He⁺ in a trap and in an electric field of 0.2, m = 1: a short moment bootstrap, with its complete proof

An electron moves at distance r from a nucleus of charge 2 fixed at the origin. A harmonic trap of frequency 0.25 is centred on the origin. An electric field of 0.2 is parallel to z. E is the lowest level with angular momentum 1 about the z axis. In atomic units
  H = −∇²/2 + V, with V = −2/r + z/5 + r²/32.
A large variational calculation gives a computed E, which guides the searches but is not used in the proofs. The task is to bound E from both sides without a basis set, by a proof that can be checked by hand.

The configurations are |z| ≤ r. The lowest state is unique and has no nodes beyond those that its symmetry forces, so it is χ times a function of r and z, where χ = x + iy. As ∇²χ = 0, ∇²(χf) = χΔf, where Δf = ∇²f + 2∇χ·∇f/χ. Then
  |∇r|² = 1, |∇z|² = 1, ∇r·∇z = z/r, Δr = 4/r, Δz = 0.

Let ψ be the lowest state, ⟨X⟩ the mean of X with weight |ψ|², and g = ∇ ln(ψ/χ). For any function f, ⟨f(H − E)⟩ = 0, which after integrating by parts reads
  ⟨f|g|²/2 + f(V − E) − Δf/4⟩ = 0.
For any vector field Y, integrating by parts gives
  ⟨Y·g + div Y/2⟩ = 0,
where div includes the weight |χ|², so that div(h∇v) = ∇h·∇v + hΔv. Here Y and ∇f must stay bounded near the charges, have no jumps, and grow at most like a power, so that no boundary term is left. The bootstrap keeps a few of these identities, forgets that they come from a wave function, and allows any probability distribution of the configuration and of g that satisfies them. The bound is the lowest energy of any allowed distribution. An identity that this distribution already satisfies can't improve it alone. One that it violates may not either, if other distributions tie with it. To prove a bound, add the identities with multipliers, so that f and Y become sums, and κ multiplies the virial theorem, ⟨|g|²/2 − V′/2⟩ = 0, where V′ is the derivative of V with respect to a dilation, which multiplies each term by its degree in length. Completing the square in g gives
  ⟨f(V − E) − κV′/2 − Δf/4 + div Y/2 − |Y|²/(2(f + κ))⟩ ≤ 0, provided that f ≥ 0 and f + κ ≥ 0.
So if the function in these brackets is nowhere negative with E₀ in place of E, then (E − E₀)⟨f⟩ ≥ 0, and E ≥ E₀. “Proved” means that this was verified rigorously for all configurations by Bernstein subdivision. Proved bounds are rounded outwards. Limits are for ε → 0⁺, and a vanishing probability can still add to a mean that is large there. The distributions are rounded, so they meet even the kept identities only to within about 3% of their terms.

Each round scans a list of 18 simple identities for single additions, taking each f with its matching Y. It also looks for groups, by adding all the identities up to some degree and, if they gain, dropping the least useful in turn. It sets aside additions that gain too little, are numerically doubtful, or would bring more than 6 new identities or 11 in all. Of the rest it keeps the one with the largest estimate of ln(old gap/new gap)/(n + 1), even if another has a better bound. Here n is the number of identities added, and the gap is to the computed E. Any other additions shown are picked afterwards, and only if their bounds are worse and don't nearly tie. The tests on the distributions also come afterwards, and play no part in the choice.

Start with (1) and (2):
  (1) f = 1: ⟨|g|²⟩/2 − 2⟨1/r⟩ + ⟨z⟩/5 + ⟨r²⟩/32 − E = 0.
  (2) Y = ∇r: ⟨∇r·g⟩ + 2⟨1/r⟩ = 0.
With f = 1 and Y = ∇r, E ≥ −0.83 is proved.
The allowed distribution with the lowest energy is about this one (computed), which no wave function has:
  probability 1 at r = 3.2, z = −3.2 (along −z), with g = −∇r
  probability 0.19ε at r = ε, z = ε (at the origin, along +z), with g = −∇r

Round 1. Some of the candidate identities, tested on this distribution with E = −0.83:
  (3) Y = z∇z: ⟨z∇z·g⟩ + 1/2 = 0.
    Here the left side is −3.20 + 0.50 ≈ −2.70.
  (4) The virial theorem, from ⟨[H, G]⟩ = 0 for the generator G of dilations: ⟨|g|²⟩/2 − ⟨1/r⟩ − ⟨z⟩/10 − ⟨r²⟩/32 = 0.
    Here the left side is 0.500 − 0.503 + 0.320 − 0.320 ≈ −0.003.
  (5) Y = r∇z: ⟨r∇z·g⟩ + ⟨z/r⟩/2 = 0.
    Here the left side is 3.20 − 0.50 ≈ 2.70.
  (6) Y = r∇r: ⟨r∇r·g⟩ + 5/2 = 0.
    Here the left side is −3.20 + 2.50 ≈ −0.70.
Adding identities to those kept so far would give (computed):
  (3): E ≥ −0.59
  (4): no gain (meaning under about 1% of what is left to gain)
  (5): E ≥ −0.50
  (6): E ≥ −0.81
Keep (5). The optimum is near f = 1 and Y = 1.17∇r + 0.205r∇z. To more digits, its bound is −0.497.
The search goes on, and adds identities in three more rounds. A short proof is then sought for each round in turn, from the last back, and this is the latest round that gives one. The best bound proved along the way, by Bernstein subdivision, is E ≥ −0.4094, with f = 1 + 0.09r + 0.0102r², Y = (1.1187 + 0.1r + 0.05r²)∇r + (0.092 + 0.1998r)∇z and κ = 0.09.

For a short proof, settle for E₀ = −0.5. Try larger and larger scales for the multipliers, rounding them to whole numbers one at a time and optimizing the rest again. The shortest proof found has f = 80 and Y = 95∇r + 16r∇z. Then
  Δf = 0
  div Y = 380/r + 16z/r
  |Y|² = 9025 + 3040z + 256r²
  U = f(V − E₀) − Δf/4 + div Y/2 = 30/r + 40 + 8z/r + 16z + 2.5r²
No term of f is negative, so it remains to show that 2fU ≥ |Y|². Multiply by D = r, which is positive:
  2DU = 60 + 80r + 16z + 32rz + 5r³
  D|Y|² = 9025r + 3040rz + 256r³
  N = D(2fU − |Y|²) = 4800 − 2625r + 1280z − 480rz + 144r³
Put z = r − 2rv, with r ≥ 0 and 0 ≤ v ≤ 1. Then
  N = 4800 − 1345r − 480r² − 2560rv + 144r³ + 960r²v
Rounding each coefficient down gives N ≥ 2Q, where
  Q = 2400 − 675r − 240r² − 1280rv + 72r³ + 480r²v = 3(1 − v)Q₁ + vQ₂
  Q₁ = 800 − 225r − 80r² + 24r³
    Its terms come closest to cancelling near r = 3.3, so try simple squares, including some that are small there, and choose among them by linear programming:
    = 24r(3 − r)² + 16(7 − 2r)² + 16 + 7r
  Q₂ = 2400 − 1955r + 240r² + 72r³
    Its terms come closest to cancelling near r = 2.1, so try simple squares, including some that are small there, and choose among them by linear programming:
    = 32(15 − 7r)²/3 + 71r(2 − r)² + r + 4r²/3 + r³
In the final forms, every term is a product of squares and of factors that are nonnegative in the allowed ranges, so N ≥ 0 everywhere, and E ≥ −0.5.

For an upper bound, try ψ = χP exp(−S), with S = αr and P a polynomial. With the parameters optimized (computed), a constant polynomial gives −0.3188. Add up to three more terms, one at a time, for as long as each closes at least 5% of the gap to the computed E and leaves the working short.
For the first of them, eight candidates are tried. The best, and a few of those that do clearly worse, would give:
  z²: −0.3192
  z: −0.3862
  r²: −0.3267
  r: −0.3264
Keep z.
The other seven are tried for the next term, and are listed in the same way:
  rz: −0.3862
  r: −0.3862
  z²: −0.3936
  rz²: −0.3897
Keep z².
The other six are tried for the next term, and are listed in the same way:
  rz²: −0.3955
  rz: −0.3955
  r³: −0.3990
Keep r³.

Take S = 7r/6 and P = 228 − 87z + 18z² − r³. By the variational principle E ≤ ⟨WP² + |∇P|²/2⟩/⟨P²⟩, where ⟨X⟩ is now the mean of X with weight |χ|² exp(−2S). Here
  W = V + ΔS/2 − |∇S|²/2 = 1/(3r) − 49/72 + z/5 + r²/32
  P² = 51984 − 39672z + 15777z² − 456r³ − 3132z³ + 174r³z + 324z⁴ − 36r³z² + r⁶
  |∇P|²/2 = 7569/2 − 3132z + 261rz + 648z² − 108rz² + 9r⁴/2
Averaged over directions with weight |χ|², z → 0, z² → r²/5, z³ → 0, z⁴ → 3r⁴/35 and z⁵ → 0. The radial integral has the weight r⁴, with r from 0 to ∞. Every integrand is then a polynomial times an exponential, and ∫rⁿ exp(−kr) = n!/kⁿ⁺¹.
With the exact means, ⟨P²⟩ ≈ 62770 and ⟨WP² + |∇P|²/2⟩ ≈ −25019, which proves E ≤ −0.3985.

Together, −0.5 ≤ E ≤ −0.3985, a window of 0.1015.